Bose–Hubbard model on the simple orthorhombic lattice at filling 3

Each site of the infinite simple orthorhombic lattice holds any number of bosons, n = b†b. A site has 2 a-axis bonds, 2 b-axis bonds and 2 c-axis bonds.
H = −Σ_a-axis K_ij − 3 Σ_b-axis K_ij − ½ Σ_c-axis K_ij + Σ u_i, with K_ij = b_i†b_j + h.c. and u = 15n(n − 1).
Bound e, the lowest energy per site at mean density ⟨n⟩ = 3.

Bounds and percentage ranges are rounded outwards (lower ends down, upper ends up). Gaps and other percentages come from the printed numbers.

Anderson's bound writes H as a sum of overlapping cluster Hamiltonians h, each at least its lowest level. A chemical potential handles the density: replacing u by v = u − 61n shifts e by −183. Each h conserves N = Σ n, so small N can be diagonalized (levels at or near the minimum are rounded down, to certified floors). For the tail of large N, h is bounded by a sum of one-site floors, since ±K_ij ≤ n_i + n_j.
An a-axis bond has h = −K₁₂ + (1/9)(v₁ + v₂). On |3, 3⟩, |4, 2⟩, |5, 1⟩, |6, 0⟩ (symmetrized) it is [−62/3, −2√6, 0, 0; −2√6, −52/3, −√10, 0; 0, −√10, −22/3, −√6; 0, 0, −√6, 28/3]. For N = 0…7 the lowest levels are 0, −7.778, −14.492, −19.333, −22.696, −24.337, −24.3834, −22.749. For whole n the floor is (5/3)n² − (85/9)n ≥ 3n − 208/9 on each end, so h ≥ 3N − 416/9, which is at least −22.2223 from N = 8 on.
A b-axis bond has 3 times the h of an a-axis bond.
A c-axis bond has 1/2 times the h of an a-axis bond.
So e ≥ 183 − 24.3834 − 73.1502 − 12.1917 ≥ 73.274.

Trial states bound e from above. The best Gutzwiller product of one-site states that was found has probabilities P(0), P(1), … ≈ <0.001, 0.013, 0.222, 0.537, 0.207, 0.020, 0.001, <0.001, … with |⟨b⟩| = 1.49. From its unrounded amplitudes, on-site energy 98.5122 and hopping −20.1091 give e ≤ 78.404. Products of clusters of 2 sites, holding 1/2 of the b-axis bonds, give 78.152. Those of 4 sites, holding 3/4 of the b-axis bonds, give 78.007.

In the table, a cluster's bonds first have equal weights within a class, each with its share of its ends. Then each u, n and bond gets its own weight. The chemical potential is optimized for every entry. Sectors up to the listed N are certified one by one, on symmetric states, which hold the lowest level by Perron–Frobenius. Gaps from the reweighted bounds to 78.007 are relative to T = 20.3, the size of the hopping energy in the cluster product.
clusters | sites | N ≤ | states in the largest sector | e ≥ (equal) | e ≥ (reweighted) | gap | seconds
bonds | 2, 2, 2 | 24 | 13 | 73.274 | 73.274 | 23% | 0.3
4-rings | 4, 4, 4 | 16 | 249 | 75.383 | 75.727 | 11% | 1

Once averaged over the lattice's symmetries, a state has the same ⟨n⟩, ⟨u⟩ and ⟨K⟩ throughout each class, and reweighting exploits that. The optimum of the equally weighted 4-rings has these uncertified averages (leaving out a cluster whose bonds' best weights are nearly 0, where any missing share lies):
part | averages | its best share of the class's u or K
α: 4 sites of degree 2 | ⟨n⟩ = 3.00, ⟨u⟩ = 97.11 | 0.67
2 a-axis bonds α–α | ⟨K⟩ = 4.29 | 1.00
2 b-axis bonds α–α | ⟨K⟩ = 4.96 | 0.67
β: 4 sites of degree 2 | ⟨n⟩ = 3.00, ⟨u⟩ = 96.75 | 0.33
2 b-axis bonds β–β | ⟨K⟩ = 5.02 | 0.33
2 c-axis bonds β–β | ⟨K⟩ = 3.64 | 0.99
After reweighting, ⟨u⟩ = 97.25 on sites, ⟨K⟩ = 4.52 on a-axis bonds, ⟨K⟩ = 4.91 on b-axis bonds and ⟨K⟩ = 4.52 on c-axis bonds. Leaving the weights of n, of u or of the bonds unoptimized gives 75.499, 75.463 or 75.387. With all weights free, also making equivalent sites agree on every P(n) up to n = 6 gives 75.729. Thus 75.729 ≤ e ≤ 78.007, and the Gutzwiller bound is too high by 1.9% to 14% of T.

With the hopping scaled by s, using reweighted 4-rings:
s | e ≥ | Gutzwiller e ≤ | its largest |⟨b⟩|
1/4 | 88.851 | 89.992 | 0.41
1/2 | 85.534 | 87.449 | 1.29
3/4 | 80.924 | 83.231 | 1.43
5/4 | 70.217 | 73.228 | 1.54
3/2 | 64.506 | 67.817 | 1.56
2 | 52.687 | 56.516 | 1.60
As e is concave in s, the true hopping energy at s = 1 is at least (52.687 − 78.007)/1 = −25.32 and at most (78.007 − 85.534)/0.5 = −15.054.